3-state Potts model on the checkerboard lattice, with J₁, J₂, J₂′, J₃ and J₅′

The infinite checkerboard lattice consists of the integer points (x, y) with x + y odd, with metric R² = x² + y². Only symmetries that also keep the grid of points with x and y both even count. Each site has one of 3 colours s, and H = Σ J δ(sᵢ, sⱼ), counting each pair once, with couplings labelled by symmetry class.

class | R² | example | pairs per site
1 | 2 | (1,0) to (0,1) | 2
2 | 4 | (−1,0) to (1,0) | 1
2′ | 4 | (0,1) to (2,1) | 1
3 | 8 | (−1,0) to (1,2) | 2
5′ | 16 | (0,1) to (4,1) | 1

Bound the ground-state energy per site, E₀, for (J₁, J₂, J₂′, J₃, J₅′) = (−5, 2, 2, 1, 1), (5, −4, 5, 1, 2) and (8, 3, −4, 3, 7).

With spatial averages P = ⟨δ(sᵢ, sⱼ)⟩, the energy per site is E = 2J₁P₁ + J₂P₂ + J₂′P₂′ + 2J₃P₃ + J₅′P₅′. An inequality that holds in every state of a small cluster can be averaged over all the cluster's symmetry images. That makes it a linear constraint on these moments in any configuration, periodic or not. Below, a, b, c, … are the values on a cluster's sites, in order, and brackets give the classes of their pairs. Each step adds a constraint that the last optimum violates, and minimizes E again. The steps were picked from a wider search, with the final certificate known.

For (−5, 2, 2, 1, 1), E = −10P₁ + 2P₂ + 2P₂′ + 2P₃ + P₅′. Term by term, E ≥ −10 at the moments (P₁, P₂, P₂′, P₃, P₅′) = (1, 0, 0, 0, 0).
On the straight row a (0,−1), b (1,0), c (2,1) [ab, bc in class 1; ac in 3], weights 1, −1, 1 give ⟨Σ N²⟩ = 3 − 4P₁ + 2P₃ ≥ 1, or L₁ = 1 − 2P₁ + P₃ ≥ 0. Here N is the total weight of the sites of one colour, and 3 integers with a given sum have the least Σ N² when as equal as possible. It was −1 at the last optimum; now linear programming gives E ≥ −8 at (1, 0, 0, 1, 0).
On the right triangle a (1,0), b (0,1), c (2,1) [ab, ac in 1; bc in 2′], weights −1, 1, 1 give ⟨Σ N²⟩ = 3 − 4P₁ + 2P₂′ ≥ 1, or L₂ = 1 − 2P₁ + P₂′ ≥ 0. It was −1; now E ≥ −6 at (1, 0, 1, 1, 0).
On (−1,0), (1,0), (0,1) [ac, bc in 1; ab in 2], weights 1, 1, −1 give ⟨Σ N²⟩ = 3 − 4P₁ + 2P₂ ≥ 1, or L₃ = 1 − 2P₁ + P₂ ≥ 0. It was −1; now E ≥ −5 at (1/2, 0, 0, 0, 0).
On a (−1,0), b (1,0), c (0,1), d (1,2) [ac, bc, cd in 1; ab in 2; bd in 2′; ad in 3], weights 1, 1, −1, 1 give ⟨Σ N²⟩ = 4 − 6P₁ + 2P₂ + 2P₂′ + 2P₃ ≥ 1+1, or L₄ = 1 − 3P₁ + P₂ + P₂′ + P₃ ≥ 0. It was −1/2; now E ≥ −14/3 at (2/3, 1/3, 1/3, 1/3, 0).
On the centred square a (0,−1), b (2,−1), c (1,0), d (0,1), e (2,1) [ac, bc, cd, ce in 1; ad, be in 2; ab, de in 2′; ae, bd in 3], weights 1, 1, −2, 1, 1 give ⟨Σ N²⟩ = 8 − 16P₁ + 4P₂ + 4P₂′ + 4P₃ ≥ 1+1, or L₅ = 3 − 8P₁ + 2P₂ + 2P₂′ + 2P₃ ≥ 0. It was −1/3; now E ≥ −9/2 at (3/4, 1/2, 1/2, 1/2, 0).
The certificate is E + 9/2 = L₁ + L₂ + L₃ + (1/2)L₅ + P₅′, in which no term is negative. From above, a search of periodic cells suggests colour 1 where x − y ≡ 1, 3 mod 8; otherwise colour 2 (8-site cell). Per cell 12 of 16, 4 of 8, 4 of 8, 8 of 16 and 0 of 8 pairs are alike, which matches the optimum, so E₀ = −9/2.
Relative to the ordering energy (a uniformly random configuration’s energy minus this one’s), −1 + 9/2 = 7/2, the gap went 157%, 100%, 43%, 14%, 4.8%, 0, and dropping one constraint reopens it to 14% (L₁), 14% (L₂), 14% (L₃) or 4.8% (L₅). For general couplings the multipliers are −J₁ − J₂ − J₂′ on L₁, −J₁ − J₂ − 2J₃ on L₂, −J₁ − J₂′ − 2J₃ on L₃, (J₁ + J₂ + J₂′ + 2J₃)/2 on L₅ and J₅′ on P₅′. Varying J₂ alone, the proof holds for 1 ≤ J₂ ≤ 3. Above 3 the structure is beaten by colour 1 where x − y ≡ 0 mod 3; colour 2 for 2; otherwise colour 3 (6-site cell), with moments (1/2, 0, 0, 1/2, 0).

For (5, −4, 5, 1, 2), E = 10P₁ − 4P₂ + 5P₂′ + 2P₃ + 2P₅′. With L₁ to L₅, E ≥ −4 at (0, 1, 0, 0, 0).
On the square a (1,0), b (0,1), c (2,1), d (1,2) [ab, ac, bd, cd in 1; ad, bc in 2′], unit weights give ⟨Σ N²⟩ = 4 + 8P₁ + 4P₂′ ≥ 4+1+1, or L₆ = −1 + 4P₁ + 2P₂′ ≥ 0. It was −1; now E ≥ −3/2 at (0, 1, 1/2, 0, 0).
On (−1,0), (1,0), (1,2) [ab in 2; bc in 2′; ac in 3], weights 1, −1, 1 give ⟨Σ N²⟩ = 3 − 2P₂ − 2P₂′ + 2P₃ ≥ 1, or L₇ = 1 − P₂ − P₂′ + P₃ ≥ 0. It was −1/2, but (1/4, 1, 0, 0, 0) still reaches −3/2.
On a (1,−2), b (1,0), c (3,0), d (0,1), e (1,2) [bd, de in 1; bc in 2; ab, be in 2′; ac, ce in 3; ad, cd in a further class 4, with R² = 10; ae in 5′], weights 1, 2, −1, 1, 1 give ⟨Σ N²⟩ = 8 + 6P₁ − 4P₂ + 8P₂′ − 4P₃ + 2P₅′ ≥ 4+1+1, or L₈ = 1 + 3P₁ − 2P₂ + 4P₂′ − 2P₃ + P₅′ ≥ 0. It was −1/4; now E ≥ −23/18 at (2/9, 17/18, 1/18, 0, 0).
On a (0,−1), b (−2,1), c (0,1), d (2,1) [ac in 2; bc, cd in 2′; ab, ad in 3; bd in 5′], weights 1, 1, −1, 1 give ⟨Σ N²⟩ = 4 − 2P₂ − 4P₂′ + 4P₃ + 2P₅′ ≥ 1+1, or L₉ = 1 − P₂ − 2P₂′ + 2P₃ + P₅′ ≥ 0. It was −1/18; now E ≥ −27/22 at (5/22, 21/22, 1/22, 0, 1/22).
On (1,0), (3,0), (0,1) [ac in 1; ab in 2; bc in 4], weights 1, −1, 1 give ⟨Σ N²⟩ = 3 + 2P₁ − 2P₂ − 2P₄ ≥ 1, or 1 + P₁ − P₂ − P₄ ≥ 0. On a (0,−1), b (1,0), c (−2,1), d (2,1) [ab, bd in 1; ac, ad in 3; bc in 4; cd in 5′], unit weights give ⟨Σ N²⟩ = 4 + 4P₁ + 4P₃ + 2P₅′ + 2P₄ ≥ 4+1+1, or −1 + 2P₁ + 2P₃ + P₅′ + P₄ ≥ 0. Adding these two cancels P₄ and leaves L₁₀ = 3P₁ − P₂ + 2P₃ + P₅′ ≥ 0. It was −5/22; now E ≥ −1 at (1/4, 1, 0, 0, 1/4).
On (1,0), (3,0), (0,1) [ac in 1; ab in 2; bc in 4], weights 1, −1, 1 give ⟨Σ N²⟩ = 3 + 2P₁ − 2P₂ − 2P₄ ≥ 1, or 1 + P₁ − P₂ − P₄ ≥ 0. On a (−1,0), b (−2,1), c (0,1), d (2,1), e (1,2) [ab, ac, ce, de in 1; bc, cd in 2′; ae in 3; ad, be in 4; bd in 5′], unit weights give ⟨Σ N²⟩ = 5 + 8P₁ + 4P₂′ + 2P₃ + 2P₅′ + 4P₄ ≥ 4+4+1, or −2 + 4P₁ + 2P₂′ + P₃ + P₅′ + 2P₄ ≥ 0. Adding these two with weights 2 and 1 cancels P₄ and leaves L₁₁ = 6P₁ − 2P₂ + 2P₂′ + P₃ + P₅′ ≥ 0. It was −1/4; now E ≥ −2/3 at (1/3, 1, 0, 0, 0).
The certificate is E + 2/3 = (5/3)L₁₁ + (2/3)(1 − P₂) + (5/3)P₂′ + (1/3)P₃ + (1/3)P₅′. Take colour 1 at (0,−1), (−1,0), (1,0), (3,0), (0,1), (0,3); colour 2 at (2,−1), (2,1), (2,3), (−1,4), (1,4), (3,4); otherwise colour 3, with periods (6,0), (0,6) (18-site 3×3 cell). Per cell 12 of 36, 18 of 18, 0 of 18, 0 of 36 and 0 of 18 pairs are alike, which matches the optimum, so E₀ = −2/3.
Relative to the ordering energy, 5 + 2/3 = 17/3, the gap went 59%, 15%, 15%, 11%, 9.9%, 5.9%, 0, and dropping one constraint reopens it to 5.9% (L₁₁). As P₁ = 1/3 + (1/6)L₁₁ − (1/3)(1 − P₂) − (1/3)P₂′ − (1/6)P₃ − (1/6)P₅′, any configuration within ε of E₀ has 1/3 − (1/2)ε ≤ P₁ ≤ 1/3 + (1/10)ε.

For (8, 3, −4, 3, 7), E = 16P₁ + 3P₂ − 4P₂′ + 6P₃ + 7P₅′. With L₁ to L₁₁, E ≥ −2 at (0, 0, 1/2, 0, 0).
On the square a (0,−1), b (−1,0), c (1,0), d (0,1) [ab, ac, bd, cd in 1; ad, bc in 2], unit weights give ⟨Σ N²⟩ = 4 + 8P₁ + 4P₂ ≥ 4+1+1, or L₁₂ = −1 + 4P₁ + 2P₂ ≥ 0. It was −1; now E ≥ 1 at (0, 1/2, 1/2, 1/4, 0).
On a (1,−2), b (0,−1), c (−1,0), d (1,0), e (−2,1), f (0,1), g (2,1), k (1,2), with [ab] for δ(a, b), add these lines, whose means follow the arrows:
  2[bc] + [ab] + [bd] + [ce] + [cf] + [dg] + [fk] − [gk] → 7P₁
  −([ad] + [dk] + [ef] + [fg]) → −4P₂′
  2([ac] + [be]) + [bg] + [ck] → 6P₃
  2([ak] + [eg]) → 4P₅′
  [af] + [de] − ([ag] + [ek]) → 0, in class 4
Over 3⁸ states the least sum is 0, so L₁₃ = 7P₁ − 4P₂′ + 6P₃ + 4P₅′ ≥ 0. It was −1/2; now E ≥ 3/2 at (0, 1/2, 3/4, 1/2, 0).
On (−2,1), (0,1), (2,1) [ab, bc in 2′; ac in 5′], weights 1, −1, 1 give ⟨Σ N²⟩ = 3 − 4P₂′ + 2P₅′ ≥ 1, or L₁₄ = 1 − 2P₂′ + P₅′ ≥ 0. It was −1/2, but (0, 1/2, 1/2, 1/3, 0) still reaches 3/2.
On a (−2,−1), b (0,−1), c (2,−1), d (4,−1), e (−1,0), f (1,0), g (3,0), k (−2,1), l (0,1), m (2,1), o (4,1), add:
  2([be] + [bf] + [cf] + [cg] + [el] + [fl] + [fm] + [gm]) + [ae] + [dg] + [ek] + [go] → 20P₁
  −([ab] + [cd] + [kl] + [mo]) − 2([bc] + [lm]) → −8P₂′
  2([bm] + [cl]) + [al] + [bk] + [co] + [dm] → 8P₃
  2([ac] + [bd] + [km] + [lo]) → 8P₅′
Over 3¹¹ states the least sum is 0, so L₁₅ = 5P₁ − 2P₂′ + 2P₃ + 2P₅′ ≥ 0. It was −1/3; now E ≥ 7/4 at (1/12, 1/3, 1/3, 1/8, 0).
On the sites of L₁₅, add:
  [ae] + [be] + [bf] + [cf] + [cg] + [dg] + [ek] + [el] + [fl] + [fm] + [gm] + [go] → 12P₁
  [ak] + [do] → 2P₂
  −([bc] + [lm]) → −2P₂′
  [al] + [bk] + [bm] + [cl] + [co] + [dm] → 6P₃
  [ac] + [bd] + [km] + [lo] → 4P₅′
Over 3¹¹ states the least sum is 2, so L₁₆ = −1 + 6P₁ + P₂ − P₂′ + 3P₃ + 2P₅′ ≥ 0. It was −1/8; now E ≥ 11/6 at (1/9, 5/18, 4/9, 1/6, 0).
The certificate is E − 11/6 = (7/6)L₁₂ + (1/3)L₁₃ + L₁₅ + (2/3)L₁₆ + (7/3)P₅′. Take colour 1 at (3,0), (−2,1), (0,1), (3,2); colour 2 at (1,−2), (1,0), (2,1), (0,3), (2,3), (0,5); otherwise colour 3, with periods (4,4), (4,−4) (16-site 2√2×2√2 cell). Per cell 4 of 32, 4 of 16, 8 of 16, 8 of 32 and 0 of 16 pairs are alike, and the moments are (1/8, 1/4, 1/2, 1/4, 0), so 11/6 ≤ E₀ ≤ 9/4. The gap, (1/3)·(3/8) + 1/8 + (2/3)·(1/4) = 5/12, comes from L₁₃ = 3/8, L₁₅ = 1/8 and L₁₆ = 1/4. The search did not close it.
Relative to the ordering energy, 28/3 − 9/4 = 85/12, the gap went 60%, 18%, 11%, 11%, 7.1%, 5.9%, and dropping one constraint widens it to 18% (L₁₂), 6.6% (L₁₃), 11% (L₁₅) or 7.1% (L₁₆). The simpler choice of colour 1 where 5x + y ≡ 1, 3 mod 12; colour 2 for 9, 11; otherwise colour 3 (12-site cell) has moments (0, 1/2, 1/2, 1/2, 0), so the certificate's nonzero terms are L₁₃ = 1 and L₁₆ = 1/2, and it lies (1/3)·1 + (2/3)·(1/2) = 2/3 above the lower bound.

The searches whose results were kept took 2 s.